# Selected configuration interaction with a rigorous bound on everything left out: 5 electrons in 4 orbitals of the phenoxy radical with its C7–H12 bond stretched to 1.25 Å

The phenoxy radical (C₆H₅O, SMILES [O]c1ccccc1, with its heavy atoms numbered from the left), with its C7–H12 bond stretched from 1.08 to 1.25 Å. Bond lengths in Å: O–C2 1.24. We keep 5 electrons in 4 localized ROHF/6-31G orbitals of the doublet, and freeze the other 44. Filled in the mean field: 1 = σ(C7–H12), 2 = π(O–C2). Half filled: 3 = p(O). Empty: 4 = σ*(C7–H12). The exchange integrals (pq|pq) listed below are rounded up, to keep the repulsion positive.

H = Σ h_pq E_pq + ½ Σ (pq|rs) (E_pq E_rs − δ_qr E_ps), where E_pq = a†_p↑ a_q↑ + a†_p↓ a_q↓. It is defined by these rounded integrals, in units of 10 millihartree, with h_pq = h_qp and (pq|rs) = (qp|rs) = (rs|pq). Any others are zero.
h11 = −199, h22 = −173, h33 = −150, h44 = −129, h14 = −11, h23 = −12
(11|11) = 64, (11|22) = 25, (11|33) = 23, (11|44) = 61, (22|22) = 41, (22|33) = 38, (22|44) = 25, (33|33) = 48, (33|44) = 22, (44|44) = 63
(14|14) = 17, (23|23) = 11
(11|14) = 1, (11|23) = −3, (22|14) = 4, (22|23) = 4, (33|14) = 3, (33|23) = 13, (44|14) = −1, (44|23) = −3
(14|23) = −2

Proved bounds are rounded outwards, and the gaps between them come from the printed numbers. Means, estimates and other approximate numbers below are rounded one at a time, so a list of them can miss its exact total in the last digit, and one that shows as zero may just be small.

Let E be the lowest energy of 5 electrons with total spin 1/2. Diagonalizing H among a few configurations gives an upper bound, and second-order perturbation theory estimates what the others add. The aim is to turn that estimate into a lower bound, without using any matrix element between two of the others. Write n1 = E_11, T12 = E_12 + E_21 and so on.

## A cheap bound that depends only on the occupations

Let δn = n − (2, 2, 1, 0), and let X_pq be δn_p for p = q and T_pq for p < q. Let W = ½ Σ (pq|rs) X_pq X_rs, summed over p ≤ q and r ≤ s. Then H − W is a one-electron operator, which is h plus the mean field's Hartree potential, less its Hartree energy and the self-interaction ½ Σ (pr|rq) E_pq:
H − W = −600.5 − 38.5 δn1 − 29 δn2 − 9.5 δn3 + 25 δn4 + 2 T14 − 5.5 T23
Completing the square on each T in W leaves a screened repulsion between the δn alone. Rounded, with its diagonal lowered until an exact Cholesky factorization shows that W − W′ is a sum of squares, it is
W′ = 31 δn1² + 18.5 δn2² + 15 δn3² + 30.5 δn4² + 26 δn1 δn2 + 26 δn1 δn3 + 60 δn1 δn4 + 32 δn2 δn3 + 27 δn2 δn4 + 26 δn3 δn4
Squaring a_p ± a_q and its adjoint shows that ±T_pq is at most n_p + n_q, at most 4 − n_p − n_q, and so at most 2. Bound each T in H − W by the first of these if the mean field puts fewer than two electrons in p and q, by the second if it puts more, and otherwise by 2. Then H ≥ M, where
M = −610 − 38.5 δn1 − 23.5 δn2 − 4 δn3 + 25 δn4 + W′

From here on, write the occupations in a row, and measure energies from that of the mean-field determinant 2210, which is −578. M is −32 there, so it is a poor bound by itself. But it is positive for most occupations, and only two of the 16 ways to occupy the orbitals with this spin have M ≤ 0:
2210: −32, 2120: −11

## Completing the square on the coupling

Let P project on some chosen occupations, with all their spin couplings, and Q on the rest. Take an energy L below the M of all the rest, and let D = Q (M − L) Q and C = Q H P. Then
H − L = (D + C)† D⁻¹ (D + C) + Q (H − M) Q + [P (H − L) P − C† D⁻¹ C].
The first two terms are nonnegative, so E ≥ L whenever the small matrix in brackets is. That matrix is second-order perturbation theory, with M in its denominators in place of the true energies. In each round below, the matrix in brackets was checked to be positive in exact arithmetic, and the upper bound, which is the lowest eigenvalue of PHP rounded up, was checked too. We stop if the two bounds differ by less than 1 millihartree plus 12% of the upper bound's size. Start with P as the occupations just listed.

## Round 1

P has two states. The upper bound is −0.03, and the highest L that works is −3.01. The lowest eigenvector x of the matrix in brackets has its main weights of about 1.00 on 2210.
For the main occupations outside P, the table shows the length v of the part of Hx that has them, the mean energy H̄ of that part, and how much it lowers the energy of x in perturbation theory and in the bound. The table has up to ten of them, those for which its last column is largest.

| occupations | v | H̄ | M | v²/(H̄ − L) | v²/(M − L) |
| --- | --- | --- | --- | --- | --- |
| 1211 | 1.32 | 83.0 | 33 | 0.02 | 0.05 |
| 1121 | 2.83 | 108.0 | 53 | 0.07 | 0.14 |
| 0212 | 16.99 | 137.0 | 101 | 2.06 | 2.78 |
| 0122 | 0.57 | 161.0 | 120 | 0.00 | 0.00 |

Summed over everything outside P, with unrounded values, the energy of x is lowered by about 2.16 in perturbation theory and by 2.97 in the bound.
In the table, the difference is largest for 0212, so move that into P.

## Round 2

P has three states. The upper bound is −2.11, and the highest L that works is −2.29. The lowest eigenvector x of the matrix in brackets has its main weights of about 0.98 on 2210.

Summed over everything outside P, with unrounded values, the energy of x is lowered by about 0.08 in perturbation theory and by 0.18 in the bound.
The two bounds are now close, so stop here.

## Result

So −580.29 ≤ E ≤ −580.11 is proved for this Hamiltonian. The window is 0.18 wide (about 1.8 millihartree), against the 2.11 by which the upper bound lies below the mean-field determinant. Diagonalizing in floating point gives E ≈ −580.20, which isn't part of the proof.

# The same method for 6 electrons in 5 orbitals of dimethoxymethane

Dimethoxymethane (C₃H₈O₂, SMILES COCOC, with its heavy atoms numbered from the left). Bond lengths in Å: C3–O4 1.38; C3–H9 1.11. We keep 6 electrons in 5 localized RHF/6-31G* orbitals, and freeze the other 36. Filled in the mean field: 1 = σ(C3–O4), 2 = sp(O4), 3 = σ(C3–H9). Empty: 4 = σ*(C3–H9), 5 = σ*(C3–O4). The exchange integrals (pq|pq) listed below are rounded up, to keep the repulsion positive.

H = Σ h_pq E_pq + ½ Σ (pq|rs) (E_pq E_rs − δ_qr E_ps), where E_pq = a†_p↑ a_q↑ + a†_p↓ a_q↓. It is defined by these rounded integrals, in millihartree, with h_pq = h_qp and (pq|rs) = (qp|rs) = (rs|pq). Any others are zero.
h11 = −3749, h22 = −3299, h33 = −2686, h44 = −1841, h55 = −2502, h12 = −277, h13 = −125, h14 = −3, h15 = 254, h23 = 51, h24 = −27, h25 = 123, h34 = −262, h35 = −119, h45 = −76
(11|11) = 846, (11|22) = 588, (11|33) = 392, (11|44) = 407, (11|55) = 712, (22|22) = 886, (22|33) = 259, (22|44) = 272, (22|55) = 530, (33|33) = 706, (33|44) = 636, (33|55) = 436, (44|44) = 623, (44|55) = 450, (55|55) = 677
(12|12) = 34, (13|13) = 11, (14|14) = 13, (15|15) = 179, (23|23) = 2, (24|24) = 6, (25|25) = 36, (34|34) = 158, (35|35) = 25, (45|45) = 27
(11|12) = 29, (11|13) = 15, (11|14) = −8, (11|15) = −94, (11|23) = −11, (11|24) = 7, (11|25) = −51, (11|34) = 92, (11|35) = 39, (11|45) = 19, (22|12) = 32, (22|13) = −1, (22|14) = −14, (22|15) = −166, (22|23) = 3, (22|24) = 38, (22|25) = 15, (22|34) = 41, (22|35) = 26, (22|45) = 14, (33|12) = −8, (33|13) = 12, (33|14) = 25, (33|15) = 81, (33|23) = −6, (33|24) = −18, (33|25) = −31, (33|34) = 6, (33|35) = 3, (33|45) = 13, (44|12) = −6, (44|13) = 8, (44|14) = 18, (44|15) = 82, (44|23) = −5, (44|24) = −15, (44|25) = −32, (44|34) = 3, (44|45) = 6, (55|12) = 15, (55|13) = 11, (55|14) = −7, (55|15) = −28, (55|23) = −9, (55|24) = 5, (55|25) = −42, (55|34) = 111, (55|35) = 24, (55|45) = 6
(12|13) = −4, (12|14) = −4, (12|15) = −23, (12|23) = −1, (12|24) = 1, (12|25) = −25, (12|34) = −2, (12|35) = −2, (12|45) = −4, (13|14) = 9, (13|15) = 10, (13|23) = −3, (13|24) = −3, (13|25) = −2, (13|34) = 11, (13|35) = 14, (13|45) = 13, (14|15) = 10, (14|23) = −2, (14|24) = −3, (14|25) = −2, (14|34) = −4, (14|35) = 11, (14|45) = 15, (15|23) = −4, (15|24) = −14, (15|25) = −9, (15|34) = 36, (15|35) = −5, (15|45) = −10, (23|24) = 1, (23|25) = 4, (23|34) = −7, (23|35) = −3, (23|45) = −2, (24|25) = 4, (24|34) = 1, (24|35) = −1, (24|45) = −3, (25|34) = −11, (25|35) = −2, (25|45) = 1, (34|35) = 7, (34|45) = −8, (35|45) = 21

Let E be the lowest energy of 6 electrons with total spin 0.

## A cheap bound that depends only on the occupations

Let δn = n − (2, 2, 2, 0, 0), and let X_pq be δn_p for p = q and T_pq for p < q. Let W = ½ Σ (pq|rs) X_pq X_rs, summed over p ≤ q and r ≤ s. Then H − W is a one-electron operator, which is h plus the mean field's Hartree potential, less its Hartree energy and the self-interaction ½ Σ (pr|rq) E_pq:
H − W = −12585 − 638.5 δn1 − 315 δn2 − 423 δn3 + 375.5 δn4 + 382 δn5 − 194 T12 − 81.5 T13 − 3 T14 − 45 T15 + 27 T23 + 20.5 T24 + 17 T25 − 4 T34 + 0.5 T35 − 0.5 T45
Completing the square on each T in W leaves a screened repulsion between the δn alone. Rounded, with its diagonal lowered until an exact Cholesky factorization shows that W − W′ is a sum of squares, it is
W′ = 259.5 δn1² + 253.5 δn2² + 289.5 δn3² + 260 δn4² + 235.5 δn5² + 425 δn1 δn2 + 418 δn1 δn3 + 419 δn1 δn4 + 468 δn1 δn5 + 422 δn2 δn3 + 419 δn2 δn4 + 430 δn2 δn5 + 526 δn3 δn4 + 435 δn3 δn5 + 438 δn4 δn5
Squaring a_p ± a_q and its adjoint shows that ±T_pq is at most n_p + n_q, at most 4 − n_p − n_q, and so at most 2. Bound each T in H − W by the first of these if the mean field puts fewer than two electrons in p and q, by the second if it puts more, and otherwise by 2. Then H ≥ M, where
M = −12765 − 363 δn1 − 94 δn2 − 314.5 δn3 + 375 δn4 + 381.5 δn5 + W′

From here on, write the occupations in a row, and measure energies from that of the mean-field determinant 22200, which is −12168. M is −597 there, so it is a poor bound by itself. But it is positive for most occupations, and only three of the 45 ways to occupy the orbitals with this spin have M ≤ 0:
22200: −597, 21210: −33.5, 21201: −62.5

## Completing the square on the coupling

In each round below, the matrix in brackets was checked to be positive in exact arithmetic, and the upper bound, which is the lowest eigenvalue of PHP rounded up, was checked too. Start with P as the occupations just listed.

## Round 1

P has three states. The upper bound is 0.0, and the highest L that works is −65.8. The lowest eigenvector x of the matrix in brackets has its main weights of about 1.00 on 22200.

| occupations | v | H̄ | M | v²/(H̄ − L) | v²/(M − L) |
| --- | --- | --- | --- | --- | --- |
| 22020 | 157.9 | 1707 | 876 | 14.1 | 26.5 |
| 22002 | 25.0 | 2299 | 1155 | 0.3 | 0.5 |
| 21111 | 21.3 | 1894 | 656.5 | 0.2 | 0.6 |
| 20202 | 36.2 | 2253 | 590 | 0.6 | 2.0 |
| 12111 | 63.8 | 2177 | 889.5 | 1.8 | 4.3 |
| 11211 | 30.3 | 2448 | 752 | 0.4 | 1.1 |
| 11202 | 13.1 | 2001 | 707 | 0.1 | 0.2 |
| 02220 | 12.9 | 3067 | 1281 | 0.1 | 0.1 |
| 02211 | 13.8 | 2479 | 1083 | 0.1 | 0.2 |
| 02202 | 178.9 | 2237 | 1000 | 13.9 | 30.0 |

Summed over everything outside P, with unrounded values, the energy of x is lowered by about 31.6 in perturbation theory and by 65.9 in the bound.
In the table, the difference is largest for 22020 and 02202, so move those into P.

## Round 2

P has five states. The upper bound is −28.5, and the highest L that works is −39.6. The lowest eigenvector x of the matrix in brackets has its main weights of about 0.98 on 22200.

| occupations | v | H̄ | M | v²/(H̄ − L) | v²/(M − L) |
| --- | --- | --- | --- | --- | --- |
| 22002 | 21.3 | 2299 | 1155 | 0.2 | 0.4 |
| 21111 | 21.5 | 1891 | 656.5 | 0.2 | 0.7 |
| 20202 | 34.9 | 2253 | 590 | 0.5 | 1.9 |
| 12201 | 12.0 | 1248 | 174.5 | 0.1 | 0.7 |
| 12120 | 17.3 | 2014 | 947.5 | 0.1 | 0.3 |
| 12111 | 54.9 | 2127 | 889.5 | 1.4 | 3.2 |
| 12102 | 18.0 | 1895 | 946.5 | 0.2 | 0.3 |
| 11211 | 26.4 | 2445 | 752 | 0.3 | 0.9 |
| 11202 | 44.1 | 2001 | 707 | 1.0 | 2.6 |
| 02022 | 30.0 | 3940 | 2481 | 0.2 | 0.4 |

Summed over everything outside P, with unrounded values, the energy of x is lowered by about 4.5 in perturbation theory and by 12.1 in the bound.
In the table, the difference is largest for 21111, 20202, 12201, 12111, 11211 and 11202, so move those into P.

## Round 3

P has 14 states. The upper bound is −31.8, and the highest L that works is −34.1. The lowest eigenvector x of the matrix in brackets has its main weights of about 0.98 on 22200.

Summed over everything outside P, with unrounded values, the energy of x is lowered by about 1.1 in perturbation theory and by 2.3 in the bound.
The two bounds are now close, so stop here.

## Result

So −12202.1 ≤ E ≤ −12199.8 is proved for this Hamiltonian. The window is 2.3 millihartree wide, against the 31.8 by which the upper bound lies below the mean-field determinant. Diagonalizing in floating point gives E ≈ −12201.0, which isn't part of the proof.

# The same method for 6 electrons in 5 orbitals of dimethoxymethane with its C3–O4 bond stretched to 1.90 Å

Dimethoxymethane (C₃H₈O₂, SMILES COCOC, with its heavy atoms numbered from the left), with its C3–O4 bond stretched from 1.38 to 1.90 Å. Bond lengths in Å: C3–H9 1.11. We keep 6 electrons in 5 localized RHF/6-31G* orbitals, and freeze the other 36. Filled in the mean field: 1 = σ(C3–O4), 2 = sp(O4), 3 = σ(C3–H9). Empty: 4 = σ*(C3–H9), 5 = σ*(C3–O4). The exchange integrals (pq|pq) listed below are rounded up, to keep the repulsion positive.

H = Σ h_pq E_pq + ½ Σ (pq|rs) (E_pq E_rs − δ_qr E_ps), where E_pq = a†_p↑ a_q↑ + a†_p↓ a_q↓. It is defined by these rounded integrals, in millihartree, with h_pq = h_qp and (pq|rs) = (qp|rs) = (rs|pq). Any others are zero.
h11 = −2902, h22 = −3224, h33 = −2524, h44 = −1635, h55 = −2387, h12 = −255, h13 = −95, h14 = 15, h15 = 248, h23 = 8, h24 = −8, h25 = 104, h34 = −190, h35 = −84, h45 = −114
(11|11) = 625, (11|22) = 554, (11|33) = 333, (11|44) = 330, (11|55) = 548, (22|22) = 888, (22|33) = 218, (22|44) = 221, (22|55) = 468, (33|33) = 708, (33|44) = 638, (33|55) = 414, (44|44) = 627, (44|55) = 411, (55|55) = 570
(12|12) = 52, (13|13) = 13, (14|14) = 13, (15|15) = 178, (23|23) = 1, (24|24) = 2, (25|25) = 43, (34|34) = 158, (35|35) = 27, (45|45) = 25
(11|12) = 51, (11|13) = 23, (11|14) = −13, (11|15) = −89, (11|23) = −3, (11|24) = 1, (11|25) = −41, (11|34) = 64, (11|35) = 30, (11|45) = 23, (22|12) = −4, (22|13) = 7, (22|14) = −26, (22|15) = −199, (22|23) = 2, (22|24) = 19, (22|25) = 12, (22|34) = 28, (22|35) = 19, (22|45) = 24, (33|12) = 10, (33|13) = −4, (33|14) = 30, (33|15) = 105, (33|23) = −3, (33|24) = −9, (33|25) = −24, (33|34) = 12, (33|35) = −5, (44|12) = 10, (44|13) = −5, (44|14) = 26, (44|15) = 103, (44|23) = −2, (44|24) = −8, (44|25) = −23, (44|34) = −7, (44|35) = −5, (44|45) = −4, (55|12) = 30, (55|13) = 18, (55|14) = −7, (55|15) = 6, (55|23) = −3, (55|25) = −34, (55|34) = 99, (55|35) = 19, (55|45) = 7
(12|13) = 2, (12|14) = −2, (12|15) = −12, (12|23) = −2, (12|24) = −5, (12|25) = −45, (12|34) = 3, (12|35) = 1, (13|14) = 6, (13|15) = 7, (13|23) = −1, (13|24) = −1, (13|25) = −3, (13|34) = 16, (13|35) = 17, (13|45) = 12, (14|15) = 17, (14|23) = −1, (14|24) = −2, (14|25) = −1, (14|34) = −9, (14|35) = 10, (14|45) = 12, (15|23) = −2, (15|24) = −7, (15|25) = −2, (15|34) = 39, (15|45) = −13, (23|25) = 2, (23|34) = −3, (23|35) = −2, (23|45) = −1, (24|25) = 5, (24|35) = −1, (24|45) = −1, (25|34) = −7, (25|35) = −2, (34|35) = 6, (34|45) = −5, (35|45) = 21

Let E be the lowest energy of 6 electrons with total spin 0.

## A cheap bound that depends only on the occupations

Let δn = n − (2, 2, 2, 0, 0), and let X_pq be δn_p for p = q and T_pq for p < q. Let W = ½ Σ (pq|rs) X_pq X_rs, summed over p ≤ q and r ≤ s. Then H − W is a one-electron operator, which is h plus the mean field's Hartree potential, less its Hartree energy and the self-interaction ½ Σ (pr|rq) E_pq:
H − W = −11212 − 318.5 δn1 − 397 δn2 − 459.5 δn3 + 330.5 δn4 + 51.5 δn5 − 162 T12 − 47 T13 − 8.5 T14 − 68.5 T15 + 0.5 T23 + 11 T24 + 16.5 T25 + 2 T34 − 5 T35 − 35.5 T45
Completing the square on each T in W leaves a screened repulsion between the δn alone. Rounded, with its diagonal lowered until an exact Cholesky factorization shows that W − W′ is a sum of squares, it is
W′ = 227 δn1² + 233.5 δn2² + 250.5 δn3² + 221 δn4² + 224.5 δn5² + 394 δn1 δn2 + 422 δn1 δn3 + 420 δn1 δn4 + 447 δn1 δn5 + 335 δn2 δn3 + 328 δn2 δn4 + 371 δn2 δn5 + 448 δn3 δn4 + 405 δn3 δn5 + 405 δn4 δn5
Squaring a_p ± a_q and its adjoint shows that ±T_pq is at most n_p + n_q, at most 4 − n_p − n_q, and so at most 2. Bound each T in H − W by the first of these if the mean field puts fewer than two electrons in p and q, by the second if it puts more, and otherwise by 2. Then H ≥ M, where
M = −11435 − 109.5 δn1 − 234.5 δn2 − 412 δn3 + 295 δn4 + 16 δn5 + W′

From here on, write the occupations in a row, and measure energies from that of the mean-field determinant 22200, which is −10791. M is −644 there, so it is a poor bound by itself. But it is positive for most occupations, and only eight of the 45 ways to occupy the orbitals with this spin have M ≤ 0:
22200: −644, 22101: −146, 21201: −306.5, 12210: −211.5, 12201: −514, 11202: −151.5, 02211: −89.5, 02202: −375

## Completing the square on the coupling

In each round below, the matrix in brackets was checked to be positive in exact arithmetic, and the upper bound, which is the lowest eigenvalue of PHP rounded up, was checked too. Start with P as the occupations just listed.

## Round 1

P has eight states. The upper bound is −36.9, and the highest L that works is −89.1. The lowest eigenvector x of the matrix in brackets has its main weights of about 0.94 on 22200 and 0.04 on 02202.

| occupations | v | H̄ | M | v²/(H̄ − L) | v²/(M − L) |
| --- | --- | --- | --- | --- | --- |
| 22020 | 152.9 | 1695 | 864 | 13.1 | 24.5 |
| 22002 | 21.5 | 1582 | 492 | 0.3 | 0.8 |
| 21111 | 15.3 | 1628 | 431 | 0.1 | 0.5 |
| 20202 | 55.7 | 1812 | 205 | 1.6 | 10.5 |
| 12120 | 14.3 | 1644 | 515 | 0.1 | 0.3 |
| 12111 | 57.2 | 1520 | 218.5 | 2.0 | 10.6 |
| 12102 | 14.4 | 943 | 3 | 0.2 | 2.3 |
| 11211 | 29.1 | 1859 | 150 | 0.4 | 3.5 |
| 02220 | 15.1 | 2234 | 277 | 0.1 | 0.6 |
| 02022 | 30.4 | 2644 | 1141 | 0.3 | 0.8 |

Summed over everything outside P, with unrounded values, the energy of x is lowered by about 18.8 in perturbation theory and by 55.8 in the bound.
In the table, the difference is largest for 22020, 20202, 12111 and 11211, so move those into P.

## Round 2

P has 14 states. The upper bound is −53.7, and the highest L that works is −135.9. The lowest eigenvector x of the matrix in brackets has its main weights of about 0.05 on 22200, 0.06 on 21201, 0.30 on 12210, 0.57 on 11211 and 0.02 on 02211.
So L is now limited by a state that is unlike the mean field. What lowers it most is its coupling to 21210, whose M is 147.9 above L.

| occupations | v | H̄ | M | v²/(H̄ − L) | v²/(M − L) |
| --- | --- | --- | --- | --- | --- |
| 22110 | 35.0 | 976 | 86.5 | 1.1 | 5.5 |
| 21210 | 400.7 | 1198 | 12 | 120.4 | 1085.6 |
| 21120 | 33.6 | 2001 | 743.5 | 0.5 | 1.3 |
| 21111 | 45.1 | 1488 | 431 | 1.3 | 3.6 |
| 20211 | 117.6 | 2476 | 522.5 | 5.3 | 21.0 |
| 12120 | 46.5 | 1644 | 515 | 1.2 | 3.3 |
| 12102 | 14.2 | 943 | 3 | 0.2 | 1.5 |
| 11220 | 53.4 | 2699 | 532.5 | 1.0 | 4.3 |
| 02220 | 50.0 | 2234 | 277 | 1.1 | 6.1 |
| 01212 | 386.1 | 2456 | 297 | 57.5 | 344.4 |

Summed over everything outside P, with unrounded values, the energy of x is lowered by about 191.8 in perturbation theory and by 1483.1 in the bound.
In the table, the difference is largest for 21210 and 01212, so move those into P.

## Round 3

P has 16 states. The upper bound is −53.7, and the highest L that works is −62.7. The lowest eigenvector x of the matrix in brackets has its main weights of about 0.93 on 22200 and 0.05 on 02202.

| occupations | v | H̄ | M | v²/(H̄ − L) | v²/(M − L) |
| --- | --- | --- | --- | --- | --- |
| 22110 | 5.9 | 976 | 86.5 | 0.0 | 0.2 |
| 22011 | 16.4 | 1476 | 637.5 | 0.2 | 0.4 |
| 22002 | 21.4 | 1582 | 492 | 0.3 | 0.8 |
| 21111 | 16.2 | 1651 | 431 | 0.2 | 0.5 |
| 20211 | 12.1 | 2476 | 522.5 | 0.1 | 0.3 |
| 12120 | 19.3 | 1644 | 515 | 0.2 | 0.6 |
| 12102 | 18.7 | 943 | 3 | 0.3 | 5.3 |
| 02220 | 11.6 | 2234 | 277 | 0.1 | 0.4 |
| 02112 | 18.5 | 1923 | 359.5 | 0.2 | 0.8 |
| 02022 | 52.6 | 2644 | 1141 | 1.0 | 2.3 |

Summed over everything outside P, with unrounded values, the energy of x is lowered by about 2.7 in perturbation theory and by 12.2 in the bound.
In the table, the difference is largest for 12102 and 02022, so move those into P.

## Round 4

P has 18 states. The upper bound is −54.6, and the highest L that works is −59.1. The lowest eigenvector x of the matrix in brackets has its main weights of about 0.94 on 22200 and 0.04 on 02202.

Summed over everything outside P, with unrounded values, the energy of x is lowered by about 1.3 in perturbation theory and by 4.7 in the bound.
The two bounds are now close, so stop here.

## Result

So −10850.1 ≤ E ≤ −10845.6 is proved for this Hamiltonian. The window is 4.5 millihartree wide, against the 54.6 by which the upper bound lies below the mean-field determinant. Diagonalizing in floating point gives E ≈ −10847.0, which isn't part of the proof.